Proving Temple's hypothesis for ¹A₁′, ³A₂″ and ³E′ in two electrons on six charges 5/4 (triangular prism, R = 1.5 bohr)

Two electrons move in the continuum around fixed point charges: a right triangular prism with every edge R has X(1), X(2) and X(3) at its base, and X(4), X(5) and X(6) above them in that order, where R = 1.5. In atomic units Ĥ = h₁ + h₂ + 1/r₁₂, with h = −∇²/2 − (5/4)/r_X(1) − (5/4)/r_X(2) − (5/4)/r_X(3) − (5/4)/r_X(4) − (5/4)/r_X(5) − (5/4)/r_X(6). Energies omit the Coulomb energy among the centres, 9·(25/16)/1.5 + 6·(25/16)/2.1213 ≈ 13.794. The point group is D3h, with X(1) at (0.87, 0, −0.75) and the others placed by symmetry. In each of the sectors ¹A₁′ (totally symmetric), ³A₂″ (transforming like z) and ³E′ (transforming like x), the levels are E₀ ≤ E₁ ≤ …, with each multiplet counted once. How much repulsion must a bound on E₁ keep for Temple's inequality to bound E₀?

Bounds are rounded outwards (lower ones and ρ down, upper ones up). Gaps and widths come from the printed numbers, and the gaps are rounded up.

For a normalized ψ of K symmetrized correlated Gaussians, λ = ⟨Ĥ⟩ is an upper bound and r = (Ĥ − λ)ψ is the residual. If λ < ρ ≤ E₁, then (Ĥ − E₀)(Ĥ − ρ) ≥ 0, which gives Temple's E₀ ≥ λ − ‖r‖²/(ρ − λ). Even with half its kinetic energy, h is certified to stay above −6.1. So with T the electrons' kinetic energy and any s > 0, Ĥ + c ≥ (T + s)/2 for c = 12.2 + s/2. Dividing the product by Ĥ + c discounts the residual's short wavelengths, and gives the weighted bound E₀ ≥ λ − μ(ρ + c)/(ρ − λ) for a certified μ ≥ 2⟨r|(T + s)⁻¹|r⟩. Both norms are rounded up far enough to cover the rounding of λ.

The states of h below −1.44 are counted by the eigenvalues above 1 of its Birman–Schwinger kernel. Expanding that in 1224 Sturmians, with a bound on the rest, shows that eigenvalue number 27 is at most 0.953, so there are only 26: 6×a₁′ + 3×a₂″ + 5×e′ + 3×e″ + a₂′. Gaussian orbitals |i⟩ approximate those, and 2×a₁′ + e′ more, marked °, allow for correlation. Bounds on their residuals prove h ≥ Σ eᵢ|i⟩⟨i| − 1.44(1 − P), where P projects on all 30. These are the main ones used below, with their radius about the centre of charge and their e:

orbital | √⟨r²⟩ | e
1a₁′ | 1.11 | −5.262
1a₂″ | 1.38 | −4.234
1e′ | 1.41 | −4.005
1e″ | 1.67 | −3.055
2a₁′ | 2.0 | −2.772
3a₁′ | 2.0 | −2.603
2e′ | 1.9 | −2.571
2a₂″ | 2.7 | −2.160
3e′ | 2.7 | −2.077
3a₂″ | 2.6 | −1.746
5a₁′ | 3.3 | −1.625
3e″ | 3.3 | −1.618
6a₁′ | 3.6 | −1.520
5e′ | 3.6 | −1.509
6e′° | 2.8 | −0.728

Without repulsion a configuration has its bare energy, the sum of its e. A state with an electron outside P is only known to lie above −5.262 − 1.44 = −6.702, a ceiling on every bound from these orbitals. Bazley's projection restores part of the repulsion: by Cauchy–Schwarz, 1/r₁₂ is at least the operator that is (Q r₁₂ Q)⁻¹ on a set Q of configurations and 0 elsewhere, so that replacement lowers every level. A bound is set either by an eigenvalue of the matrix inside Q or by something left outside. Q starts from the lowest two configurations. Each later step adds the lowest one outside if that holds the bound down, and otherwise the one that gains most at that step. The first few give a certificate: with their bare energies D on a diagonal and a rounded matrix M ≥ Q r₁₂ Q, completing squares in D + M⁻¹ − x leaves as many negative ones as there are eigenvalues below x. That is done with the exact M⁻¹ and shown rounded, without terms under 0.0005, and rounding M and x can leave it a little below the table's row for the same configurations. The conclusions use each table's last row, and not these short certificates. Each table also shows how far below λ the two bounds on E₀ fall with that ρ, rounded up.

¹A₁′ has 8·9/2 (a₁′⊗a₁′) + 3·4/2 (a₂″⊗a₂″) + 6·7/2 (e′⊗e′) + 3·4/2 (e″⊗e″) + 1·2/2 (a₂′⊗a₂′) = 70 configurations. With K = 128 (110 s), λ = −9.71590609, ‖r‖² = 0.0234, s = 2, c = 13.2 and μ = 2.37×10⁻⁶.

added to Q | its bare energy | ρ set by | ρ | ρ − λ | Temple gap | weighted gap
nothing |  | (1a₂″)² | −8.468 | 1.24790609 | 0.0188 | 0.00000899
(1a₁′)² | −5.262 − 5.262 = −10.524 | (1a₂″)² | −8.468 | 1.24790609 | 0.0188 | 0.00000899
(1a₂″)² | −4.234 − 4.234 = −8.468 | 1a₁′ 2a₁′ | −8.034 | 1.68190609 | 0.0140 | 0.00000728
1a₁′ 2a₁′ | −5.262 − 2.772 = −8.034 | (1e′)² | −8.010 | 1.70590609 | 0.0138 | 0.00000722
(1e′)² | −4.005 − 4.005 = −8.010 | Q's matrix | −7.887 | 1.82890609 | 0.0128 | 0.00000689
1a₂″ 2a₂″ | −4.234 − 2.160 = −6.394 | Q's matrix | −7.873 | 1.84290609 | 0.0127 | 0.00000686
(1e″)² | −3.055 − 3.055 = −6.110 | 1a₁′ 3a₁′ | −7.865 | 1.85090609 | 0.0127 | 0.00000684
all 70 |  | Q's matrix | −7.843 | 1.87290609 | 0.0125 | 0.00000678

Dropping the repulsion already gives ρ > λ. For the first three, with x = −7.888:

rows of M | rows of M⁻¹, to four decimals | diagonal of D + M⁻¹ − x
1.453  −0.281  −0.365 | 0.7362  0.0979  0.1156 | −1.8998
−0.281  1.787  0.276 | 0.0979  0.5843  −0.0601 | 0.0043
−0.365  0.276  2.090 | 0.1156  −0.0601  0.5066 | 0.3606

The quadratic form is about −1.900(v₁ − 0.052v₂ − 0.061v₃)² + 0.368(v₃ − 0.147v₂)² + 0.0014v₂². Outside Q nothing is below (1e′)² at −8.010, so E₁ ≥ −8.01.

³A₂″ has 8·3 (a₁′⊗a₂″) + 6·3 (e′⊗e″) = 42 configurations. With K = 128 (110 s), λ = −8.92437906, ‖r‖² = 0.0233, s = 2, c = 13.2 and μ = 2.77×10⁻⁶.

added to Q | its bare energy | ρ set by | ρ | ρ − λ | Temple gap | weighted gap
nothing |  | 1a₁′ 2a₂″ | −7.422 | 1.50237906 | 0.0156 | 0.00001066
1a₁′ 1a₂″ | −5.262 − 4.234 = −9.496 | 1a₁′ 2a₂″ | −7.422 | 1.50237906 | 0.0156 | 0.00001066
1a₁′ 2a₂″ | −5.262 − 2.160 = −7.422 | 1e′ 1e″ | −7.060 | 1.86437906 | 0.0125 | 0.00000913
1e′ 1e″ | −4.005 − 3.055 = −7.060 | Q's matrix | −7.048 | 1.87637906 | 0.0125 | 0.00000909
1e′ 3e″ | −4.005 − 1.618 = −5.623 | Q's matrix | −7.046 | 1.87837906 | 0.0125 | 0.00000908
1a₂″ 5a₁′ | −4.234 − 1.625 = −5.859 | Q's matrix | −7.044 | 1.88037906 | 0.0124 | 0.00000907
1a₂″ 6a₁′ | −4.234 − 1.520 = −5.754 | Q's matrix | −7.043 | 1.88137906 | 0.0124 | 0.00000907
all 42 |  | Q's matrix | −7.037 | 1.88737906 | 0.0124 | 0.00000905

Dropping the repulsion already gives ρ > λ. For the first three, with x = −7.049:

rows of M | rows of M⁻¹, to four decimals | diagonal of D + M⁻¹ − x
1.923  −0.265  −0.258 | 0.5350  0.0501  0.0602 | −1.9120
−0.265  2.719  0.093 | 0.0501  0.3730  −0.0098 | 0.0000
−0.258  0.093  2.214 | 0.0602  −0.0098  0.4591 | 0.4481

The quadratic form is about −1.912(v₁ − 0.026v₂ − 0.032v₃)² + 0.450(v₃ − 0.018v₂)² + 0.0012v₂². Outside Q nothing is below 1a₁′ 3a₂″ at −7.008, so E₁ ≥ −7.049, against the table's −7.048.

³E′ has 8·6 (a₁′⊗e′) + 3·3 (a₂″⊗e″) + 6·5/2 (e′⊗e′) + 6·1 (e′⊗a₂′) + 3·2/2 (e″⊗e″) = 81 configurations. With K = 128 (100 s), λ = −8.6853596, ‖r‖² = 0.0504, s = 2, c = 13.2 and μ = 1.93×10⁻⁵.

added to Q | its bare energy | ρ set by | ρ | ρ − λ | Temple gap | weighted gap
nothing |  | 1a₁′ 2e′ | −7.833 | 0.8523596 | 0.0592 | 0.0001216
1a₁′ 1e′ | −5.262 − 4.005 = −9.267 | 1a₁′ 2e′ | −7.833 | 0.8523596 | 0.0592 | 0.0001216
1a₁′ 2e′ | −5.262 − 2.571 = −7.833 | Q's matrix | −7.358 | 1.3273596 | 0.0380 | 0.0000850
1a₁′ 5e′ | −5.262 − 1.509 = −6.771 | Q's matrix | −7.349 | 1.3363596 | 0.0378 | 0.0000846
1a₁′ 6e′° | −5.262 − 0.728 = −5.990 | Q's matrix | −7.342 | 1.3433596 | 0.0376 | 0.0000842
2a₁′ 2e′ | −2.772 − 2.571 = −5.343 | 1a₁′ 3e′ | −7.339 | 1.3463596 | 0.0375 | 0.0000841
1a₁′ 3e′ | −5.262 − 2.077 = −7.339 | Q's matrix | −7.339 | 1.3463596 | 0.0375 | 0.0000841
all 81 |  | Q's matrix | −7.325 | 1.3603596 | 0.0371 | 0.0000834

Dropping the repulsion already gives ρ > λ. For the first three, with x = −7.35:

rows of M | rows of M⁻¹, to four decimals | diagonal of D + M⁻¹ − x
1.896  −0.023  −0.018 | 0.5275  0.0065  0.0035 | −1.3895
−0.023  2.105  −0.457 | 0.0065  0.4889  0.0635 | 0.0059
−0.018  −0.457  3.518 | 0.0035  0.0635  0.2925 | 0.8715

The quadratic form is about −1.389(v₁ − 0.005v₂ − 0.003v₃)² + 0.872(v₃ + 0.073v₂)² + 0.0013v₂². Outside Q nothing is below 1a₁′ 3e′ at −7.339, so E₁ ≥ −7.35, against the table's −7.349.

Below, E₀ is enclosed by λ and the smallest gap. Separate Ritz calculations bound E₁ from above. The width of E₀'s enclosure is given relative to the ionization energy (the ion's ground energy, from a separate trial function, less this level's upper bound: −5.261 + 9.715 = 4.454 for ¹A₁′, −5.261 + 8.924 = 3.663 for ³A₂″, −5.261 + 8.685 = 3.424 for ³E′).

sector | leading configurations of E₀ → E₁ (uncertified) | E₀ | width | E₁ | E₁ − E₀
¹A₁′ | (1a₁′)² (97%) → (1a₂″)² (87%) | [−9.71591287, −9.71590609] | 0.00015% | [−7.843, −7.800] | [1.872, 1.916]
³A₂″ | 1a₁′ 1a₂″ (over 99%) → 1a₁′ 2a₂″ (99%) | [−8.92438811, −8.92437906] | 0.00025% | [−7.037, −6.989] | [1.887, 1.936]
³E′ | 1a₁′ 1e′ (99%) → 1a₁′ 2e′ (98%) | [−8.6854430, −8.6853596] | 0.0024% | [−7.325, −7.304] | [1.360, 1.382]

The second Ritz value of ψ's Gaussians, −7.796 in ¹A₁′, −6.986 in ³A₂″ and −7.189 in ³E′, is above E₁ and would be a false ρ. The lowest triplet is ³A₂″, as the same methods give ³E′ ≥ −8.6854430, ³E″ ≥ −7.767, ³A₁′ ≥ −7.543 and at least −7.465 in every other sector.